Lowest level of a quantum-well structure with 500 meV barriers

In this cross-section the outer rectangles reach to infinity. The inner columns are 6, 8 and 8 nm wide, and the inner rows, from the top, 4 and 5 nm high.

  1   [2]   3   [4]   5
  6   [7]  [8]  [9]  10
 11  [12] [13] [14] [15]
 16   17   18  [19]  20

Brackets mark the well material, with V = 0 and effective mass m = 0.04. Elsewhere V = 500 meV and m = 0.08. Bound the lowest level E of −∇·c∇ + V in the plane, where c = (38.1/m) meV·nm², and its binding energy below the continuum of the quantum wells. Where is the coarse lower bound's slack?

Bounds, including those on the binding energy, are rounded outwards (lower ones down, upper ones up). Gaps and binding energies come from the printed bounds.

In meV and nm, c = 952.5 in the well and 476.3 outside. Motion along any one column or row costs at least that line's one-dimensional lowest level ε.

line | well widths | ε ≥
column 1, 6, 11, 16 | no well | 500
column 2, 7, 12, 17 | unbounded | 0
column 3, 8, 13, 18 | 9 nm | 57
column 4, 9, 14, 19 | unbounded | 0
column 5, 10, 15, 20 | 5 nm | 121.8
row 1, 2, 3, 4, 5 | 6 nm and 8 nm | 67.1
row 6, 7, 8, 9, 10 | 22 nm | 14
row 11, 12, 13, 14, 15 | unbounded | 0
row 16, 17, 18, 19, 20 | 8 nm | 67.1

The outermost lines put the continuum's edge between 67.194 and 67.195. With ε as the potential along the other axis, and the smaller c throughout, the adiabatic bound is E ≥ 26.4 by columns and 26.5 by rows. Hard walls around a 22×9 nm rectangle give E ≤ 952.5×565π²/39204 ≤ 135.5, too high to show binding.

Hersch's method gives each shared border its own number p, and adds p∫ψ² over that border to the energy on one side and −p∫ψ² on the other, which changes nothing in total. Each rectangle then separates into intervals with these Robin coefficients at their ends (c∂ψ/∂n + pψ = 0), and E is at least the lowest rectangle's level. The table gives each interval's two coefficients and its ground state, with rounded constants and coordinates measured within the rectangle, and adds up the exact levels, each rounded down.

rectangle | x ends: ground state | y ends: ground state | level ≥
1 | (open, −460): exp(0.966x) | (−50, open): exp(−0.105y) | 500 − 444.4 − 5.3 = 50.3
2 | (460, 290): sin(0.301x + 0.56) | (−190, open): exp(−0.199y) | 86.2 − 38.0 = 48.2
3 | (−290, −300): cosh(0.633x − 2.0) | (−350, open): exp(−0.735y) | 500 − 190.6 − 257.3 = 52.1
4 | (300, 460): sin(0.249(8−x) + 0.48) | (−110, open): exp(−0.115y) | 59.2 − 12.8 = 46.4
5 | (−460, open): exp(−0.966x) | (−20, open): exp(−0.0420y) | 500 − 444.4 − 0.9 = 54.7
6 | (open, −470): exp(0.987x) | (10, 50): cos(0.169y − 0.12) | 500 − 463.9 + 13.6 = 49.7
7 | (470, −90): sin(0.104x + 0.21) | (0, 190): cos(0.198y) | 10.3 + 37.1 = 47.4
8 | (90, −70): sinh(0.0640x + 0.82) | (−20, 350): sin(0.230(4−y) + 0.56) | −3.9 + 50.4 = 46.5
9 | (70, 360): sin(0.186(8−x) + 0.46) | (−30, 110): cos(0.125y + 0.25) | 33.0 + 14.8 = 47.8
10 | (−360, open): exp(−0.756x) | (−290, 20): cosh(0.617(4−y) + 0.068) | 500 − 272.2 − 181.1 = 46.7
11 | (open, −470): exp(0.987x) | (240, −10): sin(0.214y + 0.40) | 500 − 463.9 + 21.8 = 57.9
12 | (470, −120): sinh(0.0231x + 0.047) | (490, 0): cos(0.230(5−y)) | −0.6 + 50.4 = 49.8
13 | (120, −60): sinh(0.00729x + 0.058) | (340, 20): sin(0.222y + 0.56) | −0.1 + 46.8 = 46.7
14 | (60, 190): cos(0.159x − 0.38) | (100, 30): cos(0.157y − 0.59) | 24.1 + 23.5 = 47.6
15 | (−190, open): exp(−0.199x) | (250, 290): cos(0.301y − 0.72) | −38.0 + 86.5 = 48.5
16 | (open, −390): exp(0.819x) | (open, −240): exp(0.504y) | 500 − 319.4 − 121.0 = 59.6
17 | (390, 270): sin(0.360x + 0.41) | (open, −490): exp(1.03y) | 500 + 61.7 − 504.2 = 57.5
18 | (−270, −310): cosh(0.651x − 1.3) | (open, −340): exp(0.714y) | 500 − 202.2 − 242.8 = 55.0
19 | (310, 390): sin(0.245(8−x) + 0.54) | (open, −100): exp(0.105y) | 57.0 − 10.5 = 46.5
20 | (−390, open): exp(−0.819x) | (open, −250): exp(0.525y) | 500 − 319.4 − 131.3 = 49.3

Hence E ≥ 46.4, set by rectangle 4. Subdividing tightens this. Each row below uses the optimal p on its grid for the lower bound, and Rayleigh–Ritz with piecewise biquadratic functions for the upper one. Those end in exponential tails.

parts per inner side | per open side | numbers p | lower | upper | gap/binding | time
1 | 1 | 31 | 47.35 | 62.10 | 92% | 9 ms
2 | 2 | 142 | 50.00 | 51.81 | 11% | 30 ms
4 | 4 | 604 | 50.72 | 51.16 | 2.7% | 70 ms
8 | 8 | 2488 | 50.97 | 51.09 | 0.74% | 0.5 s
16 | 17 | 10676 | 51.050 | 51.078 | 0.17% | 3.6 s

It binds by 16.116 to 16.145 meV (the table divides by the first), where the adiabatic bound allows 40.7 and the certificate 20.8.

With undivided rectangles, the best p makes all 20 levels equal, and their Lagrange multipliers act as probabilities. On the best trial state the 20 inequalities have a total slack of 51.078 − 47.35 ≈ 3.7. The shares, uncertified, are:

rectangle | multiplier | trial probability | slack
14 | 22.4% | 24.6% | 5.6%
9 | 15.3% | 17.0% | 3.7%
13 | 13.8% | 13.8% | 3.9%
19 | 16.2% | 13.7% | 6.7%
4 | 12.1% | 11.1% | 5.4%
8 | 10.3% | 10.2% | 2.3%
15 | 3.2% | 2.5% | 4.5%
12 | 1.8% | 1.9% | 0.2%
7 | 1.8% | 1.8% | 0.7%
3 | 0.7% | 0.8% | 22.4%
18 | 0.7% | 0.8% | 25.4%
2 | 0.7% | 0.6% | 1.4%
20 | 0.4% | 0.4% | 9.1%
10 | 0.3% | 0.4% | 7.5%
17 | <0.1% | 0.1% | 1.0%
the other five together | 0.3% | 0.3% | 0.2%